Temple's bound for LiHeH⁵⁺ as an evenly spaced chain

Nuclei 1–3, of charges 2, 1, 3, are fixed on the z axis at 0, 1 and 2. An electron in ℝ³, at distances r₁, r₂, r₃ from them, has H = −½Δ − 2/r₁ − 1/r₂ − 3/r₃ in atomic units. We enclose its ground energy E from a trial function's mean ⟨H⟩ and variance σ².

Bounds are rounded outwards (lower ones down, upper ones up), and gaps come from the printed numbers. Each basis's ⟨H⟩ and Eckart's numerator are rounded up, and ρ and Eckart's denominator down.

The point group is C∞v, and no two sites are equivalent. The distances, which the sums use unrounded, are
site | to 1 | to 2 | to 3 | others' charge/distance, summed | ⟨H⟩ in its 1s orbital
1 | 0 | 1 | 2 | 2.50 | −4.44
2 | 1 | 0 | 1 | 5.00 | −4.15
3 | 2 | 1 | 0 | 2.00 | −6.49

The ground state has no node, so the group leaves it unchanged, and all trial functions below are invariant too. If ρ is at most the next level of that symmetry, then ⟨(H−E)(H−ρ)⟩ ≥ 0, so E ≥ ⟨H⟩ − σ²/(ρ − ⟨H⟩) once ⟨H⟩ < ρ. Birman–Schwinger with N Sturmian shells on each of the 3 sites and a bounded tail certifies these floors under the first three such levels:
N | lowest | second | third | time
2 | −8.11 | −5.79 | −4.18 | 10 ms
4 | −6.97 | −4.88 | −3.34 | 10 ms
6 | −6.73 | −4.76 | −3.13 | 10 ms
8 | −6.65 | −4.72 | −3.08 | 20 ms
12 | −6.61 | −4.70 | −3.04 | 70 ms
20 | −6.581 | −4.690 | −3.028 | 0.4 s
So take ρ = −4.69.

As a first trial function u, add up
e^(−0.8r₂²) + e^(−4r₂²);
2e^(−0.8r₃²) + 10e^(−4r₃²) + 8e^(−25r₃²).
With T = −½Δ and V = T − H, normalized u has ⟨T⟩ = 3.85, ⟨V⟩ = 10.32, ‖Tu‖² = 60.35, 2⟨Tu,Vu⟩ = 172.55 and ⟨V²⟩ = 171.09. So ⟨H⟩ is in [−6.48, −6.47] and σ² = ‖Hu‖² − ⟨H⟩² ≈ 60.35 − 172.55 + 171.09 − 41.91, from unrounded integrals, is at most 17.0, which gives E ≥ −6.48 − 17.0/1.78 ≥ −16.1.

Now give each site Gaussians with exponents 0.2×2.5ʲ, j = 0–31 for s, 1–10 for p, 1–6 for d and 2–4 for f, and keep their combinations of that symmetry; the interval integrals take 1.5 s. Temple uses the Ritz vector, and Lehmann's bound is Temple's maximized over the basis, which grows in j or in angular momentum, whichever gives the smaller σ². The split is the percentage of σ² within 0.04 of a site, from 0.04 to 0.4, and beyond 0.4 (uncertified).
basis | size | ⟨H⟩ | σ² ≤ | split | Temple | Lehmann | its gap/(−E)
s, j≤3 | 12 | −6.151 | 18.8 | 38/54/8 | −19.02 | −13.16 | 107%
s, j≤6 | 21 | −6.543 | 14.7 | 86/13/1 | −14.48 | −10.26 | 57%
s, j≤10 | 33 | −6.555 | 3.07 | 95/2/3 | −8.21 | −7.65 | 17%
s, j≤15 | 48 | −6.555 | 0.453 | 67/12/21 | −6.80 | −6.78 | 3.4%
s, j≤20 | 63 | −6.5558 | 0.183 | 19/29/52 | −6.654 | −6.644 | 1.3%
sp, j≤20 | 93 | −6.5721 | 0.0412 | 77/7/16 | −6.594 | −6.593 | 0.32%
sp, j≤25 | 108 | −6.57214 | 0.0133 | 28/23/49 | −6.5793 | −6.5772 | 0.077%
spd, j≤25 | 126 | −6.57250 | 0.00376 | 84/5/11 | −6.5745 | −6.5744 | 0.029%
spd, j≤31 | 144 | −6.572509 | 0.000832 | 26/24/50 | −6.57296 | −6.57290 | 0.0059%
spdf, j≤31 | 153 | −6.572519 | 0.000442 | 47/15/38 | −6.57276 | −6.57274 | 0.0034%
In the last row Temple's bound is 0.000442/1.88 ≈ 0.00024 under ⟨H⟩, and beats the Sturmian floor −6.581.

Raising the top exponent from 1907 to 186265 divides σ² by 6.8 and lifts Temple's bound by 1.4, while the unrounded ⟨H⟩ moves by 6×10⁻⁵. A missing cusp costs variance in proportion to (charge × ψ)² at the site. The best ψ has |ψ| = 0.11 at {1}, |ψ| = 0.39 at {2} and |ψ| = 2.8 at {3}, which, counting every site, predicts shares of <1%, <1% and 100%; within 0.04 of the sites, the row s, j≤10 has <1%, <1% and 100%. In the row s, j≤6, Lehmann's vector cuts Temple's error, measured from −6.572519, 2.1-fold although only 48% of it is the wanted state; 48% is the last row's second Ritz state, at −4.69.

Leaving out some of the 153 functions moves the two unrounded bounds as follows:
left out | ⟨H⟩ rises by | Lehmann falls by
j>10 | 5.7×10⁻⁵ | 0.85
exponents up to 0.5 | 0.00058 | 0.0015
p | 0.0073 | 0.030
d | 0.00031 | 0.0019
f | 9.3×10⁻⁶ | 0.00016
those on {1} | 0.00063 | 0.00025
those on {2} | 0.0045 | 0.0062
those on {3} | 0.69 | 0.31

With ρ = −5.79 from N = 2, Temple's last gap would be 0.00056 in place of 0.00024. Lehmann's method with two levels under ρ = −3.03 gives E ≥ −6.57264. Its floor for the second level of this symmetry, with the second Ritz value, puts that level in [−4.685973, −4.685902], which is [1.88654, 1.88674] above E. By Eckart's inequality, at most (⟨H⟩ − E)/(ρ − E) ≤ 0.00013/1.88 ≤ 7.0×10⁻⁵ of the last Ritz vector's squared norm lies outside the true state. Altogether −6.57264 ≤ E ≤ −6.572519.